Searching for the best lower bound from a fixed number of operators: 6 electrons in 5 orbitals of oxirane with its C1–O bond stretched to 1.60 Å

Oxirane (C₂H₄O, SMILES C1CO1, with its heavy atoms numbered from the left), with its C1–O bond stretched from 1.39 to 1.60 Å. Its heavy atoms lie in the xy plane. Bond lengths in Å: C1–C2 1.47. We keep 6 electrons in 5 localized RHF/6-31G* orbitals, and freeze the other 18. Filled in the mean field: 1 = sp(C1) − p(O), 2 = σ(C1–C2), 3 = pz(O). Empty: 4 = σ*(C1–C2), 5 = σ*(C1–O).

Let a_p and b_p remove an up and a down electron from orbital p, and E_pq = a_p†a_q + b_p†b_q. Then H = Σ h_pq E_pq + ½ Σ (pq|rs) (E_pq E_rs − δ_qr E_ps) is defined by these rounded integrals, with h_pq = h_qp and (pq|rs) = (qp|rs) = (rs|pq). Any others are set to zero. That can drop small repulsion integrals, apart from their mean field, which we add to h. With that and the rounding, this H is only a model of the active space. Energies are in millihartree.
h11 = −3058, h22 = −2755, h33 = −3060, h44 = −1895, h55 = −2450, h12 = −136, h14 = −142, h15 = 253, h24 = 4, h25 = −130, h45 = 59
(11|11) = 616, (11|22) = 366, (11|33) = 600, (11|44) = 372, (11|55) = 541, (22|22) = 685, (22|33) = 320, (22|44) = 610, (22|55) = 453, (33|33) = 761, (33|44) = 325, (33|55) = 495, (44|44) = 598, (44|55) = 446, (55|55) = 604
(12|12) = 8, (13|13) = 29, (14|14) = 13, (15|15) = 132, (24|24) = 149, (25|25) = 21, (35|35) = 18, (45|45) = 22
(11|12) = 12, (11|14) = 45, (11|15) = −95, (11|24) = 12, (11|25) = 25, (11|45) = −6, (22|12) = 13, (22|14) = −5, (22|15) = 68, (22|24) = 8, (22|25) = 31, (22|45) = 36, (33|12) = 13, (33|14) = 49, (33|15) = −150, (33|24) = −15, (33|25) = 23, (33|45) = −14, (44|12) = 12, (44|14) = −8, (44|15) = 60, (44|24) = −11, (44|25) = 20, (44|45) = 31, (55|12) = 7, (55|14) = 32, (55|15) = 9, (55|24) = 77, (55|25) = 31, (55|45) = 11
(12|14) = 5, (12|15) = −2, (12|24) = −14, (12|25) = 10, (12|45) = 10, (13|34) = 4, (13|35) = −16, (14|15) = −20, (14|25) = 11, (14|45) = 5, (15|24) = 45, (15|45) = 21, (24|25) = 6, (24|45) = −3, (25|45) = 18, (34|35) = −3

E₀ is the lowest energy of this finite-basis H for 6 electrons with total spin 0. ⟨H⟩ is linear in the moments γ_pq = ⟨E_pq⟩ and Γ(pq|rs) = ⟨E_pq E_rs⟩ − δ_qr γ_ps, the spin-free one- and two-electron reduced density matrices (RDMs). As H is real, we can take the state to be real, with γ_pq = γ_qp and Γ(pq|rs) = Γ(rs|pq) = Γ(qp|sr). Minimizing ⟨H⟩ over all values of the moments that meet a chosen set of necessary conditions is a semidefinite program, and gives a lower bound (the variational 2-RDM method, or bootstrap).

Our operators are the excitations E_pq, the triplet excitations M_pq = √6 b_p†a_q, the singlet pairs S_pq = b_q a_p + b_p a_q, the triplet pairs T_pq = √6 a_q a_p, the hole pairs S† and T†, and c_p = √2 a_p and c†. The square roots only clear fractions. Averaging a state over all directions of its spin leaves γ and Γ unchanged, so we always do so, for trial states too. Then γ and Γ determine the averages of our operators' products. Normal ordering gives
⟨E_pq†E_rs⟩ = δ_pr γ_qs + Γ(qp|rs)
⟨M_pq†M_rs⟩ = 3δ_pr γ_qs − Γ(qp|rs) − 2Γ(qs|rp)
⟨S_pq†S_rs⟩ = Γ(pr|qs) + Γ(ps|qr)
For holes, add 2δ_pq w_rs + 2δ_rs w_pq − δ_ps w_rq − δ_rq w_ps to each Γ(pq|rs), where w = δ − γ.

The N-representability conditions that we impose are:
- Sum rules, two for the number of electrons and one for the total spin: Σ γ_pp = 6, Σ_r Γ(pq|rr) = 5γ_pq and Σ_r Γ(pr|rq) = −γ_pq.
- Box bounds: 0 ≤ γ_pp ≤ 2, 0 ≤ Γ(pp|qq) ≤ 4, and any other γ is within ±1 and Γ within ±2.
- ⟨A†A⟩ ≥ 0 for each single operator A above.
- The square O†O has ⟨O†O⟩ ≥ 0 for every real combination O of the operators in a chosen basis, so that their moment matrix ⟨A†B⟩ is positive semidefinite. It has a block for each type of operator, and the constant 1 counts as type E. Complete blocks give the P (S, T), Q (S†, T†) and G (E, M) conditions.

This H is small enough to diagonalize, so we do that first. To make a trial state, we take the main kets of the exact lowest state, and optimize and round their amplitudes. This trial state, which we don't normalize, gives an upper bound. In its kets, pq creates the singlet pair a_p†b_q† + a_q†b_p†, and pp creates a_p†b_p†.
ψ = 200|11 22 33⟩ − 25|22 33 55⟩ − 17|11 33 44⟩ − 6|15 24 33⟩ + 5|15 22 33⟩ + 5|22 33 45⟩ − 3|11 22 55⟩ − 3|11 33 55⟩ − 3|12 33 55⟩ − 3|14 25 33⟩ − 2|22 33 44⟩ + 2|24 33 55⟩ + 2|33 44 55⟩
Its energy is U ≈ −10648.934, and its correlation energy, counted from its first ket, is 35. The orbitals hold 1.96, 1.98, 2.00, 0.02 and 0.04 electrons. By the gap we mean U minus the lower bound, and by a gain or loss a rise or fall of the lower bound. We also solve with complete blocks beforehand, and use that bound and E₀ to judge our progress and decide when to stop.

We start with the operators that act on a single orbital:
Complete blocks: c, c†
Block E: 1, E11, E22, E33, E44, E55
Block M: M11, M22, M33, M44, M55
Block S: S11, S22, S33, S44, S55
Block S†: S11†, S22†, S33†, S44†, S55†
The bound is then −15220.

We may add 12 operators, and want the smallest gap. We first choose them greedily. At each step we look for single operators or small groups that would rule out the current minimizer, and shortlist them, mainly by cheap estimates that use ψ. We try each candidate by solving again, and keep the one that raises the bound most per operator. Those that we show or work through are picked afterwards: the winner, and a sample that favours large gains and violations. Choices are made before rounding, and ties or very near ties are broken arbitrarily. Gains, losses and computed bounds follow from the rounded gaps, so a very small gain or loss shows as zero. Moments, matrix entries, weights and other diagnostics are each rounded from unrounded values, so they can disagree in the last digits, or show as zero when small. Numbers are computed in floating point unless they are called proved. Proved bounds are rounded outwards, and the windows between them come from the printed numbers, as do percentages. By the minimizer we mean the optimal moments, taken near their analytic centre if they aren't unique.

The dual solution is a certificate: it writes ⟨H⟩ as the bound plus nonnegative terms, such as weighted squares. A term's slack is its value in ψ, so the slacks add up to the gap and show where the bound, or ψ, falls short. In a tight certificate, an operator's square can therefore have a large weight only if the operator nearly annihilates ψ. A certificate's split into squares isn't unique, so squares that we quote in different places can come from different splits.

Step 1. The gap is 4571. We try 41 candidates, and show 13.
(a) The minimizer has Γ(15|22) = −2 (0.08 in ψ; coefficient 136 in ⟨H⟩, counting every term with this moment), Γ(15|33) = 2 (0.08 in ψ; coefficient −300 in ⟨H⟩), γ22 = 1.97, γ33 = 2.00, γ55 = 0.10, Γ(15|51) = 0.00, Γ(22|22) = 1.97, Γ(22|33) = 3.94 and Γ(33|33) = 2.00. For O = E15 + 0.7 E22 − 0.7 E33,
⟨O†O⟩ = [γ55 + Γ(15|51)] + 0.49[γ22 + Γ(22|22)] + 0.49[γ33 + Γ(33|33)] + 1.4Γ(15|22) − 1.4Γ(15|33) − 0.98Γ(22|33) = 0.10 + 1.93 + 1.96 − 2.80 − 2.80 − 3.86 = −5.47, against 0.06 in ψ.
Adding E15 would constrain Γ(15|22), Γ(15|33), Γ(15|44), Γ(11|15) and Γ(15|55), whose box-bound terms have slack 448 + 424 + 397 + 236 + 173 = 1678. It gains 1695.
(b) The minimizer has Γ(33|45) = 2 (−0.02 in ψ; coefficient −28 in ⟨H⟩), Γ(22|45) = −2 (−0.01 in ψ; coefficient 72 in ⟨H⟩), γ44 = 0.03 and Γ(45|54) = −0.03. For O = E54 + 0.7 E22 − 0.7 E33,
⟨O†O⟩ = [γ44 + Γ(45|54)] + 0.49[γ22 + Γ(22|22)] + 0.49[γ33 + Γ(33|33)] + 1.4Γ(22|45) − 1.4Γ(33|45) − 0.98Γ(22|33) = 0.00 + 1.93 + 1.96 − 2.80 − 2.80 − 3.86 = −5.57, against 0.04 in ψ.
Adding E54 would constrain Γ(22|45), Γ(44|45), Γ(33|45) and Γ(11|45), whose box-bound terms have slack 123 + 80 + 77 + 44 = 324. It gains 357.
(c) The minimizer has Γ(14|54) = −2 (0.00 in ψ; coefficient 10 in ⟨H⟩), Γ(11|55) = 0.00 and Γ(44|44) = 0.03. For O = S15 + S44,
⟨O†O⟩ = [Γ(11|55) + Γ(15|51)] + 2Γ(44|44) + 4Γ(14|54) = 0.00 + 0.06 − 8.00 = −7.94, against 0.03 in ψ.
Adding S15 would constrain Γ(11|15), Γ(15|55), Γ(13|53), Γ(12|52) and Γ(14|54), whose box-bound terms have slack 236 + 173 + 64 + 40 + 20 = 533. It gains 518.
Gains from other candidates: E21 → 28; M14 → 379; M15 → 632; M54 → 281; S12 → 1; S14 → 365; S14† → 326; S14† and S15† → 1032; S14†, S15† and S45† → 1299; S15† → 586.
We keep E15, which moves an electron from σ*(C1–O) to sp(C1) − p(O). Since E15 takes an electron from the nearly empty σ*(C1–O), it nearly annihilates ψ, and its square averages to only 0.039 there. The new certificate has E15 in the square of E22 + 0.96 E44 + 0.69 E15 − 2.54 + …, with weight 318.

In tables, O combines the new operators, and perhaps some already in the basis, so that its square has a negative average at the minimizer.

Step 2. The gap is 2876. We try 40 candidates, and show 10.
Terms with most slack, taking at most one from each block: 148(2 + Γ(24|55)) has 295; 90(2 + Γ(15|42)) has 182.
The off-diagonal moments that lower the minimizer's energy most, relative to ψ, are Γ(24|55) = −2 (−0.01 in ψ; coefficient 154 in ⟨H⟩), Γ(14|33) = −2 (0.00 in ψ; coefficient 98 in ⟨H⟩), Γ(15|42) = −2 (0.02 in ψ; coefficient 90 in ⟨H⟩) and Γ(11|14) = −2 (0.00 in ψ; coefficient 90 in ⟨H⟩).
The minimizer has Γ(24|44) = 2 (0.00 in ψ; coefficient −22 in ⟨H⟩), Γ(44|45) = −2 (0.00 in ψ; coefficient 62 in ⟨H⟩), Γ(25|44) = 2 (0.00 in ψ; coefficient 40 in ⟨H⟩), Γ(22|44) = 0.00, Γ(24|42) = 0.00, Γ(24|45) = 2, Γ(44|44) = 0.04, Γ(44|55) = 0.00 and Γ(45|54) = 0.00. For O = S24 − S44 − S45,
⟨O†O⟩ = [Γ(22|44) + Γ(24|42)] + 2Γ(44|44) + [Γ(44|55) + Γ(45|54)] − 4Γ(24|44) − 2[Γ(24|45) + Γ(25|44)] + 4Γ(44|45) = 0.00 + 0.08 + 0.00 − 8.00 − 8.00 − 8.00 = −23.92, against less than 0.1 in ψ.
Adding S24 and S45 would constrain Γ(44|45), Γ(14|15), Γ(24|44), Γ(25|45) and 5 more, whose box-bound terms have slack 80 + 78 + 76 + 72 + 88 = 394. They gain 486, and separately they gain 186 and 271.
Other candidates:
add | O | ⟨O†O⟩ | in ψ | gain
E14 | E14 + 0.7 E11 − 0.7 E22 | −5.6 | 0.05 | 522
E24 | E24 + 0.7 E15 + 0.7 E55 | −5.5 | 0.08 | 652
E25 | E25 − E44 | −3.9 | 0.04 | 82
E42 | E15 + E42 + 0.9 E55 | −5.6 | 1.9 | 541
M14 | M14 + M22 | −12 | <0.1 | 385
M52 | M52 − M55 − 0.9 M22 | −18 | 5.9 | 76
M54 | M11 + M54 | −12 | 0.1 | 280
S12 | S12 + 0.8 S22 | −2.1 | 4.5 | 1
S14 | S14 − S44 | −7.9 | 0.04 | 364
We keep E24, which moves an electron from σ*(C1–C2) to σ(C1–C2). Since E24 puts an electron into the nearly full σ(C1–C2), it nearly annihilates ψ, and its square averages to only 0.019 there. The new certificate has E24 in the square of E24 + 0.84 E55 + 0.41 E15 − 0.9 + …, with weight 110, and its cross terms with E24 supply all of the coefficient 90 of Γ(15|42) in ⟨H⟩.

Step 3. The gap is 2224. We try 40 candidates, and show 12.
Slack in each block or other part of the certificate, leaving out any that rounds to zero: box bounds 2178, single operators 1, E 14, M 1, S 1, S† 20, c 5, c† 4.
(a) The minimizer has Γ(14|51) = 2 (0.00 in ψ; coefficient −40 in ⟨H⟩), Γ(11|45) = 2 (0.00 in ψ; coefficient −12 in ⟨H⟩), γ11 = 1.83, γ44 = 0.06, Γ(11|11) = 1.83, Γ(44|55) = 0.01 and Γ(45|54) = −0.01. For O = M11 + M54,
⟨O†O⟩ = [3γ11 − 3Γ(11|11)] + [3γ44 − 2Γ(44|55) − Γ(45|54)] − 2[Γ(11|45) + 2Γ(14|51)] = 0.00 + 0.17 − 12.00 = −11.83, against 0.1 in ψ.
Adding M54 would constrain Γ(22|45), Γ(14|51), Γ(44|45), Γ(33|45) and 2 more, whose box-bound terms have slack 123 + 104 + 80 + 77 + 80 = 464. It gains 279.
(b) The minimizer has Γ(14|44) = 2 (0.00 in ψ; coefficient −16 in ⟨H⟩), Γ(11|44) = 0.10, Γ(14|41) = −0.05 and Γ(44|44) = 0.06. For O = S14 − S44,
⟨O†O⟩ = [Γ(11|44) + Γ(14|41)] + 2Γ(44|44) − 4Γ(14|44) = 0.05 + 0.12 − 8.00 = −7.83, against 0.04 in ψ.
Adding S14 would constrain Γ(14|44), Γ(15|45), Γ(12|42), Γ(11|14) and Γ(13|43), whose box-bound terms have slack 176 + 84 + 56 + 36 + 16 = 368. It gains 364.
(c) The minimizer has Γ(14|22) = 2 (0.00 in ψ; coefficient −10 in ⟨H⟩), Γ(14|33) = −2 (0.00 in ψ; coefficient 98 in ⟨H⟩), γ22 = 1.94, γ33 = 1.99, Γ(22|22) = 1.94, Γ(22|33) = 3.88 and Γ(33|33) = 1.99. For O = E22 − E41 − 0.9 E33,
⟨O†O⟩ = [γ22 + Γ(22|22)] + [γ11 + Γ(14|41)] + 0.81[γ33 + Γ(33|33)] − 2Γ(14|22) − 1.8Γ(22|33) + 1.8Γ(14|33) = 3.88 + 1.78 + 3.22 − 4.00 − 6.98 − 3.60 = −5.70, against 2.0 in ψ.
Adding E41 would constrain Γ(14|44), Γ(14|22), Γ(14|15), Γ(14|33) and Γ(11|14), whose box-bound terms have slack 176 + 148 + 78 + 68 + 36 = 506. It gains 475.
Gains from other candidates: E14 → 523; E21 → 99; E42 → 170; E45 → 436; E51 → 183; E54 → 452; M25 → 77; S25 → 72; S14† → 320.
We keep E14, which moves an electron from σ*(C1–C2) to sp(C1) − p(O).

Steps 4 to 12, showing only what we keep:
step | gap | add | O | ⟨O†O⟩ | in ψ | gain
4 | 1701 | E45 | E45 + 0.7 E15 + 0.7 E44 | −5.5 | 0.06 | 428
5 | 1273 | E51 | E14 − E24 − E51 | −6.1 | 1.7 | 336
6 | 937 | E25 | E25 + 0.7 E14 + 0.7 E24 | −5.7 | 0.01 | 216
7 | 721 | E12 | E12 − 0.7 E24 + 0.7 E45 | −5.6 | 0.06 | 191
8 | 530 | E21 | E21 + 0.7 E14 + 0.7 E45 | −5.6 | 0.01 | 160
9 | 370 | E54 | E14 + E54 | −3.9 | 0.02 | 180
10 | 190.2 | E52 | E14 + 0.6 E52 | −1.7 | 0.70 | 66.6
11 | 123.6 | S15† | S15† − S33† | −8.0 | 0.01 | 65.0
12 | 58.6 | E42 | E24 + 0.8 E15 + 0.3 E42 + 0.3 E51 | −0.15 | 0.12 | 19.3

With 12 operators added, the bound is −10688.2 and the gap is 39.3.

Later choices can make earlier ones redundant, so we next try swaps. We take out each of the added operators in turn, try up to 20 likely others in its place, and list the best of them. For up to seven rounds we make the best swap, unless it gains very little. After the first round, a table may show only the best swap and a random sample of the others.

Swap 1. The gap is 39.3.
Terms with most slack: 8.0(2 + Γ(13|43)) has 16; 6.0(2 − Γ(34|35)) has 12; the square of E14 − 0.43 E44 − 0.41 E22 + 1.14 + … with weight 167 has 3.6.
take out | gap without it | put in | gap then
E12 | 65.4 | E41 | 43.7
E14 | 829 | E41 | 130.5
E15 | 343 | S14† | 263.0
E21 | 82.0 | E41 | 58.6
E24 | 239.7 | M24 | 212.9
E25 | 126.7 | S24† | 78.0
E42 | 58.6 | S14† | 42.1
E45 | 54.5 | S45† | 36.3
E51 | 143.6 | S45† | 53.0
E52 | 83.0 | E41 | 38.2
E54 | 139.6 | M15 | 55.3
S15† | 104.4 | S15 | 45.5
Without E45, the minimizer has Γ(34|35) = 2 (0.00 in ψ; coefficient −6 in ⟨H⟩), γ33 = 2.00, γ44 = 0.06, γ55 = 0.05, Γ(33|33) = 2.00, Γ(44|55) = 0.01 and Γ(45|54) = −0.01. For O = S33† − 0.8 S45†,
⟨O†O⟩ = [4 − 4γ33 + 2Γ(33|33)] + 0.64[2 − γ44 − γ55 + Γ(44|55) + Γ(45|54)] − 3.2Γ(34|35) = 0.00 + 1.21 − 6.40 = −5.19, against 1.2 in ψ.
We swap E45 for S45†.

Swap 2. The gap is 36.3.
Slack by part: box bounds 16.0, E 13.9, M 0.4, S 0.6, S† 2.2, c 3.2.
Off the diagonal, the energy is lowered most by Γ(13|43) = −2 (0.00 in ψ; coefficient 8 in ⟨H⟩), Γ(24|24) = −0.25 (−0.17 in ψ; coefficient 149 in ⟨H⟩) and Γ(25|54) = −0.23 (0.00 in ψ; coefficient 36 in ⟨H⟩).
take out | gap without it | put in | gap then
E12 | 104.1 | E45 | 51.2
E14 | 739 | E41 | 201.0
E15 | 431 | S14† | 267.4
E21 | 121.0 | S24† | 61.2
E24 | 245.6 | S14† | 219.7
E25 | 186.9 | S24† | 74.9
E42 | 70.0 | E45 | 44.0
E51 | 66.2 | S14† | 48.1
E52 | 146.7 | E45 | 67.5
E54 | 769 | E45 | 125.9
S15† | 124.7 | S15 | 44.9
S45† | 54.5 | S45 | 37.3
These swaps would gain very little, if anything, so we stop.

A greedy search favours the blocks that it has already opened. So for each block that lacks more than 5 operators at the start, we also try filling it first, and using the others only once it stops gaining. In both stages we undo any last steps that gain little per operator. These are the operators picked, with the gap after each:
Block E first: E15 → 2876; E24 → 2224; E14 → 1701; E45 → 1273; E51 → 937; E25 → 721; E12 → 530; E21 → 370; E54 → 190.2; E52 → 123.6; E13 and E35 → 59.9.
Block M first: M15 → 3939; M14 → 3437; M54 → 2834; M52 → 2529; M12, M24, M25 and M42 → 1546; M21 → 1126; M45 → 743; M51 → 590; M41 → 569.
Block S first: S15 → 4053; S14 → 3544; S12, S25 and S45 → 2539; S24 → 1954; E15 → 990; E24 → 564; E54 → 400; E14 → 252.9; E51 → 110.1; E25 → 62.8.
Block S† first: S15† → 3985; S14† → 3539; S24† → 3261; S45† → 2961; S25† → 2677; S12† → 2362; S13† and S35† → 1935; S34† → 1827; S23† → 1792; E15 → 984; E24 → 548.
Block T first: we find no operator or small group in it that is worth adding.
Block T† first: T13† and T35† → 4367; M15 → 2786; M14 → 2303; E24 → 1841; E45 → 1531; E51 → 1255; E14 → 984; E15 → 755; E25 → 539; E12 → 348; E54 → 212.4.
We also try a beam search, with a tighter shortlist. It extends each basis by only its most promising candidates, and keeps the best four such bases of each size, counting those with equal gaps as one. It picks these, with the gap after each: E15 → 2876; E24 → 2224; E14 → 1701; E54 → 1282; E51 → 960; E25 → 733; E21 → 452; E45 → 309; S15† → 204.5; E42 → 110.1; E41 → 46.2; S14† → 25.70.

We can also work downwards, by completing blocks and then repeatedly dropping the new operators that the certificate needs least, until few enough are left:
blocks completed | new operators | gap with them all | left after pruning | gap
E | 20 | 8.96 | E12, E14, E15, E21, E24, E25, E35, E41, E42, E45, E51, E54 | 103.3
all | 80 | 1.682 | E12, E14, E15, E21, E24, E25, E41, E42, E45, E51, E54, M24 | 103.1
We also try completing block M, but even that doesn't beat the greedy choice, so we don't prune it.

The best choice that we kept is E14, E15, E21, E24, E25, E41, E42, E45, E51, E54, S14† and S15†, with a gap of 25.70 against the greedy 39.3. It has 10 operators in common with the greedy choice.

Completing every block, which gives all of P, Q and G, would leave a gap of 1.682. Adding the T1 and T2 conditions as well, ⟨O†O + OO†⟩ ≥ 0 for every cubic O, would leave 0.379.

The sum-of-squares certificate for the conditions that we chose, rounded to rational numbers and verified in exact arithmetic, proves E₀ ≥ −10674.64. These are some of its main squares:
weight | operator | slack
383 | E24 + 0.19 E55 + 0.12 E42 − 0.14 + … | 1.2
344 | E44 + 0.93 E22 + 0.53 E15 − 2.43 + … | 1.1
141 | E15 + 0.63 E55 + 0.47 E11 − 1.26 + … | 1.4
81 | S22† + 0.11 S44† − 0.08 S14† + 0.06 S15† + … | 0.3
75 | S11† − 0.43 S15† + 0.13 S55† + 0.09 S14† + … | 0.5
51 | S44 + 0.29 S55 + 0.12 S22 + 0.04 S11 + … | 0.2
To see why E24 and E42 go together, note that E24|11 33 44⟩ = E42|11 22 33⟩. These kets have amplitudes −17 and 200 in ψ, so they cancel in E24 + 0.085 E42. Its square averages to 0.0044 in ψ, against 0.019 for E24 alone.
The sum E22 + E44 counts the electrons in σ(C1–C2) and σ*(C1–C2) together, and that number fluctuates much less than its parts: its variance is 0.0029 in ψ, against 0.033 for E44 alone.
The sum E11 + E55 counts the electrons in sp(C1) − p(O) and σ*(C1–O) together, and that number fluctuates much less than its parts: its variance is 0.0038 in ψ, against 0.069 for E55 alone.

With the trial state, we have proved −10674.64 ≤ E₀ ≤ −10648.93, a window of 25.71, or 73% of ψ's correlation energy. Our earlier diagonalization gave E₀ ≈ −10649.31, so the lower bound is off by 25.33 and the upper by 0.38.